Lower bounds from spin-reflection positivity for a C₁₄H₁₄ hydrocarbon with one hexagon in the Pariser–Parr–Pople model

The molecule is C₁₄H₁₄, with the SMILES C=CC=Cc1c(C=C)cccc1C=C. Its 14 carbons, numbered in that order, have one π orbital each, and the 14 bonds are 1–2–…–8, 9–10–11–12–13–14, 5–12 and 6–9. The Hamiltonian is H = −t Σ hᵢⱼ + U Σ nᵢ↑nᵢ↓ + Σ Vᵢⱼ(nᵢ − 1)(nⱼ − 1), where hᵢⱼ = Σσ (c†ᵢσ cⱼσ + h.c.) hops along a bond. Here t = 2.4 eV and U = 11.13 eV. The geometry is idealized as flat, with bonds of 1.4 Å, regular rings, radial bonds from the rings and 120° angles in the chains; 1–2–3–4, 2–3–4–5, 3–4–5–6, 5–6–7–8 and 5–12–13–14 are trans. The last sum has each pair of atoms once. At r Å apart, Vᵢⱼ is the Mataga–Nishimoto form U/(1 + Ur/14.4) rounded to 0.01 eV, which at the shortest distances gives 5.35 eV at 1.40 Å, 3.87 eV at 2.425 Å and 3.52 eV at 2.80 Å.

E(M) is the lowest energy of this finite lattice model with 14 π electrons and Sᶻ = M, that is, with total spin at least M. We certify these energies and the spin gap.

Bounds are rounded outwards (lower ones down, upper ones up), unless marked ≈. Differences and percentages come from the printed numbers, and errors marked < are rounded up.

Atoms 1, 3, 5, 7, 9, 11 and 13 form one sublattice, against seven in the other, and we start from half the difference, M = 0. Exchange particles and holes for the down spins, with a sign on one sublattice. A state becomes a 3432×3432 matrix W, indexed by the occupations a of seven up electrons and b of seven down holes. H acts as L(W) = TW + WT + D∘W, where T is the spinless hopping, ∘ multiplies entries, and D(a, b) = ½Σᵢⱼ Vᵢⱼ(aᵢ − bᵢ)(aⱼ − bⱼ) with Vᵢᵢ = 11.13 eV. Moving one electron from atom 1 to 2 costs D = 11.13 − 5.35 = 5.78 eV. The matrix V has no eigenvalue below 4.45 eV, so the cross term −a·Vb is minus a Gram matrix.

Replacing a Hermitian W by |W| can't raise that term and changes no other, so some lowest state has W₀ ⪰ 0 (Lieb). If W ≻ 0 and L(W) ⪰ eW, then E(0) tr(W₀W) = tr(W₀L(W)) ≥ e tr(W₀W). This matrix form of Barta's bound needs only 3432×3432 factorizations for 11,778,624 amplitudes. The Hückel levels are ±5.598, ±4.011, ±3.883, ±3.037, ±2.400, ±1.483 and ±0.973 eV. W = 1 has L(W) = 2T, so the lowest seven give e ≈ 2×(−21.385) = −42.770 eV. The best determinant found gives −22.62842 eV and a converged Lanczos vector −25.87714 eV. Errors below are measured from the latter, as shares of the correlation energy between the two, 3.24872 eV.

The matrix exp(−βT) is a projected spin-density-wave state, and multiplying its entries by exp(−gD), a Jastrow factor, keeps it positive (β and g are in 1/eV). With tr W² = 1 and δ = 10⁻⁷ added to the diagonal, the largest e and the Rayleigh quotient bracket E(0) (a dash is below −100):

β | g = 0 | g = 0.05 | g = 0.07
0.3 | [−83, −22.9] | [−28.5, −22.1] | [−29.3, −21.3]
0.5 | [–, −23.2] | [−35.0, −24.7] | [−27.1, −24.6]
1.5 | [–, −21.5] | [−89, −24.7] | [−70, −25.31]

The best lower bound here, at β = 0.5 and g = 0.07, errs by 38%, and the best upper bound, at β = 1.5 and g = 0.07, by 17%. The latter state's own lower bound is worse than that of W = 1. Lanczos vectors grown from W = 1 needn't be positive, so δ is tuned for their lower bounds.

steps | least eigenvalue of W | δ | E(0) ≥ | error | E(0) ≤ | error
8 | −0.01 | 0.03 | −29.30 | 105% | −24.565 | 40%
16 | −0.001 | 0.03 | −34.53 | 266% | −25.8672 | 0.31%
32 | −5×10⁻⁶ | 10⁻⁴ | −27.00 | 35% | −25.87714 | <0.0004%

After 98 Lanczos steps, W's eigenvalues begin 0.800, 0.281, 0.232, 0.214 and 0.173, and 154 of the 3432 are below 10⁻⁷. With δ = 10⁻¹⁰ it proves −25.87715 ≤ E(0) ≤ −25.87714 eV, in 360 s. Other sectors go the same way.

M | size of W | free electrons | E(M) ≥ | E(M) ≤ | E(M) − E(M − 1)
0 | 3432 | −42.770 | −25.8772 | −25.8771 | –
1 | 3003 | −40.824 | −24.5465 | −24.5464 | [1.3306, 1.3308]
2 | 2002 | −37.858 | −22.5600 | −22.5599 | [1.9864, 1.9866]
3 | 1001 | −33.058 | −19.6963 | −19.6962 | [2.8636, 2.8638]
4 | 364 | −26.984 | −15.9987 | −15.9986 | [3.6975, 3.6977]
5 | 91 | −19.218 | −11.3968 | −11.3967 | [4.6018, 4.6020]
6 | 14 | −11.196 | −6.5460 | −6.5459 | [4.8507, 4.8509]
7 | 1 | 0.000 | 0.0000 | 0.0000 | [6.5459, 6.5460]

So the ground state is a singlet, and the lowest state of higher spin is 1.3306 to 1.3308 eV above it, against 1.946 eV for free electrons.